Barta bounds for the odd (2,2) level of charges 1 and 1 in a plane at R = 20

An electron in ℝ² has H = −½Δ − 1/r_A − 1/r_B in atomic units, with A and B fixed 20 apart. With ξ = (r_A+r_B)/20 and η = (r_B−r_A)/20, the odd (2,2) state is y f(ξ)g(η), y being the coordinate across the axis, where f has 2 nodes and g has 2 nodes. We enclose its energy E without any integral.

Bounds are rounded outwards (lower ones down, upper ones up). Gaps come from the printed bounds.

For E = −(1/200)p², 2r_Ar_B(H−E) acts on fg as the sum of
X = −(ξ²−1)∂² − 3ξ∂ + p²(ξ²−1) − 40ξ and Y = −(1−η²)∂² + 3η∂ + p²(1−η²).
X's third eigenvalue α and Y's third β grow with p and cancel at this level, so α + β ≥ 0 at some p proves E ≥ −(1/200)p². Barta's inequality, applied between the nodes, keeps them within the ranges of Xf/f and Yg/g for trial functions with the right numbers of nodes. These ratios have poles unless Xf and Yg vanish at the nodes.

From below, take p = 3.535, t = (ξ−1)/(ξ+1) in [0,1), and f = (ξ+1)^(4.158) e^(−3.535ξ)h(t). Then Xf/f has the term (7.07×5.658 − 40)ξ ≥ 0.00206, and the rest is −35.6341 − 19.3680t − [t(1−t)²h″ + (1.5 − 7.824t − 7.816t²)h′]/h. Put h = (t−0.0937)(t−0.2986)exp(∫v dt) with v ≈ 0.3469 − 0.0301t, which makes Xf vanish at 0.0937 and 0.2986. That makes the rest
−15.1224 − 0.4850t + 1.0717t² − 0.2479t³ + 0.0227t⁴ − 0.0009t⁵,
whose turning and end values are −15.1224 at t = 0, −15.1805 at 0.25 and −14.7618 at 1. Adding the ξ term's 0.00206, α ≥ −15.179.
Put g = (η+0.669)(η−0.669)exp(∫v dη) with v = ℓ + (η+0.669)(η−0.669)(−0.271η), where ℓ ≈ 1.5981η has the least degree that makes Yg vanish at −0.669 and 0.669. Then Yg/g = 12.4962 − 12.4962η² − (1−η²)(1.7194 + 2.1432η² − 0.9319η⁴ + 0.0734η⁶) + 3η(1.7194η − 0.271η³) − (−4.4687 − 7.4763η² + 1.084η⁴), the last bracket coming from differentiating the factor (η+0.669)(η−0.669). That is
15.2455 − 0.2857η² + 1.1781η⁴ − 1.0053η⁶ + 0.0734η⁸,
whose turning and end values are 15.2455 at η = 0, 15.2258 at ±0.39, 15.2957 at ±0.83 and 15.2060 at ±1. So β ≥ 15.205, α + β ≥ 0.026, and E ≥ −(1/200)(3.535)² ≥ −0.06249. Here and below, coefficients are shown rounded, but each step and value uses the exact ones.

From above, take p = 3.527, and f = (ξ+1)^(4.17) e^(−3.527ξ)h(t). Then Xf/f has the term (7.054×5.67 − 40)ξ ≤ −0.00382, and the rest is −35.6702 − 19.4739t − [t(1−t)²h″ + (1.5 − 7.768t − 7.84t²)h′]/h. Put h = (t−0.0943)(t−0.2996)exp(∫v dt) with v ≈ 0.3713 − 0.1126t, which makes Xf vanish at 0.0943 and 0.2996. That makes the rest
−15.3138 + 0.2076t − 0.1266t² − 0.6376t³ + 0.1090t⁴ − 0.0127t⁵,
whose turning and end values are −15.3138 at t = 0, −15.2790 at 0.28 and −15.7741 at 1. Adding the ξ term's −0.00382, α ≤ −15.282.
Put g = (η+0.668)(η−0.668)exp(∫v dη) with v = ℓ + (η+0.668)(η−0.668)(−0.245η), where ℓ ≈ 1.5882η has the least degree that makes Yg vanish at −0.668 and 0.668. Then Yg/g = 12.4397 − 12.4397η² − (1−η²)(1.6975 + 2.1465η² − 0.8318η⁴ + 0.0600η⁶) + 3η(1.6975η − 0.245η³) − (−4.4821 − 7.3327η² + 0.98η⁴)
= 15.2243 − 0.4636η² + 1.2632η⁴ − 0.8918η⁶ + 0.0600η⁸,
whose turning and end values are 15.2243 at η = 0, 15.1736 at ±0.50, 15.2303 at ±0.88 and 15.1922 at ±1. So β ≤ 15.231, α + β ≤ −0.051, and E ≤ −(1/200)(3.527)² ≤ −0.06219.

At p = 3.535, α's floor −15.179 becomes −19.40 with the node 0.0937 at 0.0837, −89.82 with the node 0.0937 at 0.1037, −70.42 with the node 0.2986 at 0.2886 and −17.65 with the node 0.2986 at 0.3086. At p = 3.535, β's floor 15.205 becomes 12.60 with the node ±0.669 at ±0.619, 14.08 with the node ±0.669 at ±0.719 and 14.86 without the coefficient −0.271. Without (ξ+1)^(4.158), Xf/f would fall like −29.395ξ and give no bound.

Tuning p, the nodes and the polynomials in the two exponents, of the listed degrees in t and η, gives these bounds on E. It starts from a fit to the finite-difference results below. The slack is how far the floors lie under α and β at the true p.
degrees | lower | upper | gap/(−E) | slack under α, β | time
2, 2 | −0.06290 | −0.06204 | 1.4% | 0.008, 0.4 | 0.1 s
2, 4 | −0.062386 | −0.062308 | 0.13% | 0.008, 0.03 | 80 ms
3, 6 | −0.0623381 | −0.0623322 | 0.0095% | 7×10⁻⁵, 0.001 | 0.1 s
3, 8 | −0.06233663 | −0.06233571 | 0.0015% | 7×10⁻⁵, 0.0001 | 0.1 s
4, 10 | −0.062336362 | −0.062336307 | 8.8×10⁻⁵% | 1×10⁻⁵, 1×10⁻⁵ | 0.1 s

Finite differences, uncertified, give E ≈ −0.0623363 and α = −β ≈ −15.23, with f vanishing at t ≈ 0.094 and 0.299 and g vanishing at η ≈ ±0.668.